Quantum bond vibrations in the dianion of fulvalene, C₁₀H₈²⁻

In a Su–Schrieffer–Heeger model without Coulomb terms, 12 π electrons in all, each of spin ½, move on 10 carbon atoms, bonded along 1–2–3–4–5–6–7–8–9–10–6, 1–5. The one-electron matrix h has −t on each of the 11 bonds, and each t is the coordinate of its own untruncated oscillator, with the potential (t − 1)²/κ and the quantum ω. In units of an unstrained bond's hopping, κ = 0.6 and ω = 0.05. Enclose the ground energy E, counted from the free oscillators' zero-point energy.

Bounds are rounded outwards (lower ones down, upper ones up), and both terms of a bond's energy are rounded so as to lower it. The tables' gaps come from the printed numbers.

At t = 1, det(x + h) = (x − 1)(x² + x − 1)²(x² − x − 3)(x³ − 4x + 1). The occupied Hückel levels are −2.303, −1.861, −1.000, −0.618, −0.618, −0.254, which give −13.308. A Lewis structure that doubles 1–2, 3–4, 5–6, 7–8, at t = 1.6, gives E ≤ −4·2.6 = −10.4.

At any geometry the electrons' energy is at least −tr|X| + 2μ, with X = h − μ, and tr|X| ≤ tr(A + XA⁻¹X)/2 for every matrix A > 0. That is quadratic in the t's, so H lies above a set of softened harmonic oscillators. For μ = 0 and a diagonal A, each atom adds −A/2. A bond gains −ct², with c the mean of 1/A on its two atoms, and its ground energy is −c/(1 − κc) + (ω/2)(√(1 − κc) − 1).
A = 2.1, as in McClelland's bound, gives E ≥ −10·1.05 − 11(0.6667 + 0.0039) = −17.8766. Better, take A = 2 on the eight atoms with two bonds and 2.4 on the two atoms with three bonds:
six bonds of type 2–2: c = 1/2, 1 − κc = 7/10, energy −0.7143 − 0.0041
four bonds of type 2–3: c = 11/24, 1 − κc = 29/40, energy −0.6322 − 0.0038
one bond of type 3–3: c = 5/12, 1 − κc = 3/4, energy −0.5556 − 0.0034
So E ≥ −(8·2 + 2·2.4)/2 − 6·0.7184 − 4·0.636 − 1·0.559 = −17.8134.

From above, relaxing the bonds to t = 1 + κp, with p the bond order, moves the levels to −3.09, −2.59, −1.32, −0.86, −0.86, −0.40, at an elastic cost of 2.472. From the unrounded levels, that determinant gives E ≤ −15.773, and mixing in states with one phonon and one electron–hole pair gives E ≤ −15.787 (30 ms). The unrounded levels' HOMO–LUMO gap goes from 1.557 to 2.242. The tables give upper minus lower bound relative to the upper bound's gain over Hückel, here 2.479. The choice A = |X|, with μ at the Fermi level, makes the inequality exact at one geometry. At the relaxed one its diagonal is 1.90, 1.93, 1.93, 1.90, 2.18, 2.18, 1.90, 1.93, 1.93, 1.90. The first two rows are worked above, and each later bound is a separate certificate with a full matrix A.
A | E ≥ | gap
a number | −17.8766 | 84%
by number of bonds | −17.8134 | 82%
|X| with every t ≈ 1.36 | −15.844 | 2.3%
|X| at the relaxed geometry | −15.827 | 1.6%
optimized (0.1 s) | −15.827 | 1.6%

At the relaxed geometry the comparison potential touches the true one and is convex, so for classical nuclei that geometry is the global minimum (to 10⁻⁶ in energy). The optimized A leaves frequencies of 0.77, 0.78, 0.78, 0.79, 0.79, 0.81, 0.81, 0.81, 0.83, 0.83, 0.86 times ω. Against the determinant it loses 0.054, 0.21% of that in the potential's minimum and 99.79% in zero-point energy, while the phonon admixture gains 0.014. Uncertified:
bonds | Hückel p | relaxed t | mean t in the lower bound
1–2, 3–4, 7–8, 9–10 | 0.65 | 1.39 | 1.39
1–5, 4–5, 6–7, 6–10 | 0.61 | 1.37 | 1.37
2–3, 8–9 | 0.64 | 1.39 | 1.38
5–6 | 0.35 | 1.19 | 1.19

one change | range of relaxed t | E ≥, relaxed A | E ≥, optimized A | E ≤ | gap
ω = 0.03 | as above | −15.806 | −15.806 | −15.781 | 1.0%
ω = 0.3 | as above | −16.096 | −16.092 | −15.851 | 9.5%
ω = 0.5 | as above | −16.311 | −16.300 | −15.895 | 16%
ω = 1 | as above | −16.849 | −16.806 | −15.986 | 31%
κ = 0.1 | 1.03 to 1.06 | −13.7283 | −13.7283 | −13.7206 | 1.9%
κ = 0.2 | 1.07 to 1.13 | −14.149 | −14.149 | −14.133 | 1.9%
κ = 0.3 | 1.10 to 1.19 | −14.569 | −14.569 | −14.547 | 1.8%
κ = 1.2 | 1.33 to 1.78 | −18.341 | −18.340 | −18.271 | 1.4%
κ = 1.5 | 1.39 to 1.97 | −19.597 | −19.596 | −19.515 | 1.3%